23 + 4 unequal charges on the sphere S² with the long-range repulsion −r

27 classical particles lie on the unit sphere in ℝ³: 23 of kind A with charge q = 1 and 4 of kind B with charge q = 4. A pair at chord distance r has the energy qq′ times −r. Enclose the lowest total energy E₀.

Bounds are rounded outwards (lower ones down, upper ones up). Unless stated otherwise, gaps come from the printed bounds, and shares of the gap are rounded so that they add up.

With t = x·y = 1 − r²/2, two unit charges have f(t) = −(2 − 2t)^(1/2). The zonal polynomials of S² are P₁ = t, P₂ = (3t² − 1)/2, P₃ = (5t³ − 3t)/2, P₄ = (35t⁴ − 30t² + 3)/8, … By the addition theorem, Σ_ij z_i z_j P_k(t_ij) ≥ 0 for any weights z.

First take z = q. Then any h = Σ c_k P_k ≤ f with c₁, c₂, … ≥ 0 gives E₀ ≥ [1521c₀ − 87h(1)]/2, as Σq = 39 and Σq² = 87. That is the Delsarte–Yudin problem for M = 507/29 ≈ 17.483 equal particles. If their low multipoles vanished, a particle's partners would have Σ t^j = M⟨t^j⟩ − 1, with the uniform average ⟨t^j⟩, that is −1, 4.8276, −1, 2.4966, −1, 1.4975, … The best h of degree m touches f at the nodes t of their Gauss or Radau rule, with weights w, and proves 43.5 Σ w f. The table uses the unrounded t and w.
m | t (w) | f(t) | lower bound
1 | −0.061 (16.48) | −1.456 | −1044.3
2 | −1 (4.07), 0.247 (12.41) | −2.000, −1.227 | −1016.6
3 | −0.612 (8.03), 0.464 (8.45) | −1.796, −1.036 | −1008.15
4 | −1 (1.74), −0.362 (8.11), 0.553 (6.64) | −2.000, −1.650, −0.9457 | −1006.22
5 | −0.811 (4.08), −0.145 (6.9), 0.602 (5.5) | −1.903, −1.513, −0.8917 | −1005.61
6 | −1 (0.65), −0.718 (4.18), −0.090 (6.36), 0.611 (5.28) | −2.000, −1.853, −1.476, −0.8825 | −1005.55

A single h touches f at the same t for all pairs, whatever their charges. Instead give pairs of the kinds a and b their own h_ab = c_ab + Σ G_k[a, b] P_k ≤ f. If the matrices G_k are positive semidefinite, each multipole term T_k = ½ Σ_ij q_i q_j G_k[a_i, a_j] P_k(t_ij) is nonnegative, and E is a constant plus Σ_pairs qq′(f − h_ab) + Σ T_k. A certificate of degree 4, checked in interval arithmetic, is
h_AA = −1.341821 + 0.78414 P₁ + 0.16606 P₂ + 0.06169 P₃ + 0.02159 P₄
h_AB = −1.344571 + 0.77055 P₁ + 0.14919 P₂ + 0.04403 P₃ + 0.00996 P₄
h_BB = −1.349657 + 0.75721 P₁ + 0.13404 P₂ + 0.03178 P₃ + 0.0046 P₄
The G_k pass an exact positivity test, with determinants 1.1×10⁻⁵, 1.0×10⁻⁶, 2.2×10⁻⁵, 1.1×10⁻⁷. The constant is qq′c_ab for each pair, less ½q² Σ_k G_k[a, a] for each particle:
E₀ ≥ 253 × (−1.341821) + 368 × (−1.344571) + 96 × (−1.349657) − 11.5 × 1.03348 − 32 × 0.92763 = −1005.419093.

Semidefinite programs give the best certificates. The middle columns are the dual optimum's nearest shell with at least 0.05 partners, as t (partners), and are uncertified.
degree | A around A | A around B | B around B | lower bound | seconds
1 | 0.01 (22) | −0.079 (23) | −0.175 (3) | −1043.9 | 0.07
2 | 0.343 (17.38) | 0.216 (16.08) | 0.075 (2.68) | −1016.1 | 0.1
4 | 0.686 (9.44) | 0.466 (8.56) | 0.273 (2.11) | −1005.411 | 0.2
6 | 0.783 (6.54) | 0.518 (5.97) | 0.28 (2.65) | −1004.284 | 0.2
9 | 0.829 (4.76) | 0.547 (4.14) | 0.32 (2.77) | −1003.9877 | 0.5
15 | 0.829 (4.74) | 0.554 (3.97) | 0.32 (2.77) | −1003.9834 | 0.6
24 | 0.829 (4.73) | 0.555 (3.96) | 0.32 (2.77) | −1003.9831 | 0.8

The best of 800 numerical descents (point group C2v) has its nearest pairs in these ranges (up to four in a row).
pairs | t (partners) | energy of all such pairs
A around A | 0.85 to 0.76 (4.7), 0.59 to 0.3 (6.35), 0.23 (0.35), 0.07 to −0.17 (4.87) | −314.70337
A around B | 0.6 to 0.57 (4), 0.16 to 0.13 (3), 0.05 to 0.01 (2), −0.31 to −0.47 (7) | −566.07936
B around B | 0.31 (2.5), −0.7 (0.5) | −123.16757
So −1003.9831 ≤ E₀ ≤ −1003.9503. Relative to the correlation energy (the 47.95 saved over random positions), the gap is 3.3% with a single h of degree 6, and with matrices 83% at degree 1, 25% at 2, 3.0% at 4, 0.70% at 6, 0.078% at 9, 0.069% at 15 and 0.068% at 24.

From unrounded values, the last gap comes from T₃ (17%), f − h on BB pairs (13%), f − h on AA pairs (12%), f − h on AB pairs (11%) and other terms, each no larger (47% in all). In the degree-24 certificate, the top eigenvectors of G₁, G₂, …, times the charges, weight a B 3.91, 3.44, 2.6, 1.43, 0.22 times as much as an A, against the charge ratio 4.